Bounds on the magnetization of the t–J model on the chain of linked triangles at n = 1/3

Spin-½ electrons move on an infinite one-dimensional lattice with sites A, B and C in each cell, and the operators c are projected so that no site is doubly occupied. Each cell's bonds, with the far end's cell offset in brackets, are of three types:
  α (in triangles): A–B, B–C, with t = 1, J = 1.5
  β (in triangles): A–C, with t = 1, J = 1.5
  γ (links): C–A(1), with t = 0.5, J = 0.38
Coordination numbers are 3 for A and C, and 2 for B.

  H = Σ_bonds [−t T_ij + J(S_i·S_j − (1/4) n_i n_j)],

with T_ij = Σ_σ (c†_iσ c_jσ + h.c.), n_i = n_i↑ + n_i↓ and S_i the spin at i. There are n = 1/3 electrons per site, or 1 per cell. Let m be twice the total Sᶻ per site, and e(m) the lowest energy per site at that m. How large can m be in a ground state, with and without a field term −b m?

Bounds are rounded outwards (lower ones down, upper ones up), the lines' intercepts down and trial values Φ up. Percentages come from the printed numbers, and the percentage of saturation is rounded up.

Lower bounds come from Anderson's argument. In a symmetry-averaged state equivalent terms have equal means, so one cell of H − μ Σ n_i − 2bSᶻ has the same mean as any cluster operator h with the same total coefficient for each type of term. That mean is at least the lowest level of h over all particle numbers. The equivalent sites are A ~ C. The coefficients are optimized on the sites A0 B0 C0 A1 B1, and then on A0 B0 C0 A1 B1 C1 A2 B2 C2, there with T_ij and S_i·S_j allowed on further pairs, in 5 s a point. Sites are named by position, so B1 is site B of cell 1. Upper bounds are from matrix-product states of bond dimension up to 56. The gap between the two is given relative to the energy 0.6644 that the lowest trial state gains over uncorrelated sites, filled at random. These have energy −0.0452.

At m = 1/15, with sites numbered from 1 as listed, the coefficients on five sites, at μ = −1.97 and b = 0, round to
  h = 0.42 T_12 − 0.76 T_23 − 1.66 T_45 − T_13 − 0.5 T_34 + 0.25 S_1·S_2 + 1.04 S_2·S_3 + 1.71 S_4·S_5 + 1.5 S_1·S_3 + 0.38 S_3·S_4 + 1.26 n_1 n_2 − 0.18 n_2 n_3 − 1.83 n_4 n_5 − 0.375 n_1 n_3 − 0.095 n_3 n_4 + 0.43 n_1 + 1.74 n_3 + 1.77 n_4 + 0.17 n_2 + 1.8 n_5 − 0.02 Sᶻ_1 + 0.05 Sᶻ_3 − 0.03 Sᶻ_4 − 0.01 Sᶻ_2 + 0.01 Sᶻ_5.
With 0, 1, 2, … electrons the lowest levels are about 0.00, −0.245, −0.244, 0.05, 0.55, 2.14. The proved minimum gives e ≥ [−0.2452 − 1.97]/3 = −0.7384. A separate certificate, not shown, has less rounded coefficients, and its own minimum over all particle numbers gives −0.7380.

At m = 2/9, the coefficients on five sites, at μ = −1.704 and b = 0.198, round to
  h = 0.259 T_12 − 0.992 T_23 − 1.267 T_45 − T_13 − 0.5 T_34 − 0.922 S_1·S_2 + 1.247 S_2·S_3 + 2.675 S_4·S_5 + 1.5 S_1·S_3 + 0.38 S_3·S_4 + 0.236 n_1 n_2 − 0.392 n_2 n_3 − 0.594 n_4 n_5 − 0.375 n_1 n_3 − 0.095 n_3 n_4 + 0.379 n_1 + 1.691 n_3 + 1.338 n_4 + 0.378 n_2 + 1.326 n_5 − 0.23 Sᶻ_1 − 0.266 Sᶻ_3 − 0.296 Sᶻ_4 − 0.21 Sᶻ_2 − 0.186 Sᶻ_5.
The levels are about 0.00, −0.560, −0.560, −0.560, −0.514, 0.17. The proved minimum gives e ≥ [−0.5603 − 1.704 + 0.198 × 2/3]/3 ≥ −0.7108. A separate certificate with less rounded coefficients gives −0.7106.

The table's other lower bounds, including all those on 9 sites, come from separate certificates that are not shown. Unless stated otherwise, what follows uses the better lower bound in each row. Full polarization is m = 1/3. Each certificate holds at every m, as a line of slope b below e(m).
m | lower bound, 5 sites | lower bound, 9 sites | upper bound | gap | the better bound's line
0 | −0.7380 | −0.7169 | −0.7096 | 1.1% | −0.7169
1/15 | −0.7380 | −0.7160 | −0.7078 | 1.2% | −0.718 + 0.029m
1/9 | −0.7313 | −0.7141 | −0.7049 | 1.4% | −0.721 + 0.062m
1/6 | −0.7211 | −0.7058 | −0.6998 | 0.90% | −0.7315 + 0.154m
1/5 | −0.7149 | −0.7006 | −0.6961 | 0.68% | −0.7316 + 0.155m
2/9 | −0.7106 | −0.6972 | −0.6934 | 0.57% | −0.7319 + 0.156m
1/3 | −0.6851 | −0.6797 | −0.6790 | 0.11% | –
At full polarization any large enough b will do, so no line is listed.

Without a field, no line may lie above a trial energy at the ground state's m. Here the state with m = 0 reaches −0.7096, so m ≤ (−0.7096 + 0.7316)/0.155 ≤ 0.15. That is 45% of saturation at most. By convexity and spin reversal e(0) is the minimum, so full polarization costs at least −0.6797 + 0.7096 = 0.0299 and at most −0.6790 + 0.7169 = 0.0379 per site. To beat the state with m = 2/9, saturation needs b ≥ (−0.6797 + 0.6934)/(1/9) ≥ 0.123.

In a field, m minimizes e − bm. A line a + sm and a trial value Φ of e − bm then require a + (s − b)m ≤ Φ.
  At b = 0.04 the state with m = 1/15 reaches −0.7104, so m ≤ (−0.7104 + 0.7316)/(0.155 − 0.04) ≤ 0.19.
  At b = 0.06 the state with m = 1/15 reaches −0.7118, so m ≤ (−0.7118 + 0.7316)/(0.155 − 0.06) ≤ 0.21.
  At b = 0.1 the state with m = 1/6 reaches −0.7164, so m ≤ (−0.7164 + 0.7316)/(0.155 − 0.1) ≤ 0.28.
  At b = 0.12 the state with m = 1/5 reaches −0.7201, so m ≥ (−0.7201 + 0.7169)/(0 − 0.12) ≥ 0.02 and m ≤ (−0.7201 + 0.7319)/(0.156 − 0.12) ≤ 0.33.

Convexity also brackets the field that holds a given m between chords (lower limits under 0.01 are left out):
  m = 1/15: b ≤ (−0.6790 + 0.7160)/(4/15) ≤ 0.14
  m = 1/9: b ≤ (−0.6790 + 0.7141)/(2/9) ≤ 0.16
  m = 1/6: b ≥ (−0.7058 + 0.7096)/(1/6) ≥ 0.02 and b ≤ (−0.6790 + 0.7058)/(1/6) ≤ 0.17
  m = 1/5: b ≥ (−0.7006 + 0.7078)/(2/15) ≥ 0.05 and b ≤ (−0.6790 + 0.7006)/(2/15) ≤ 0.17
  m = 2/9: b ≥ (−0.6972 + 0.7049)/(1/9) ≥ 0.06 and b ≤ (−0.6790 + 0.6972)/(1/9) ≤ 0.17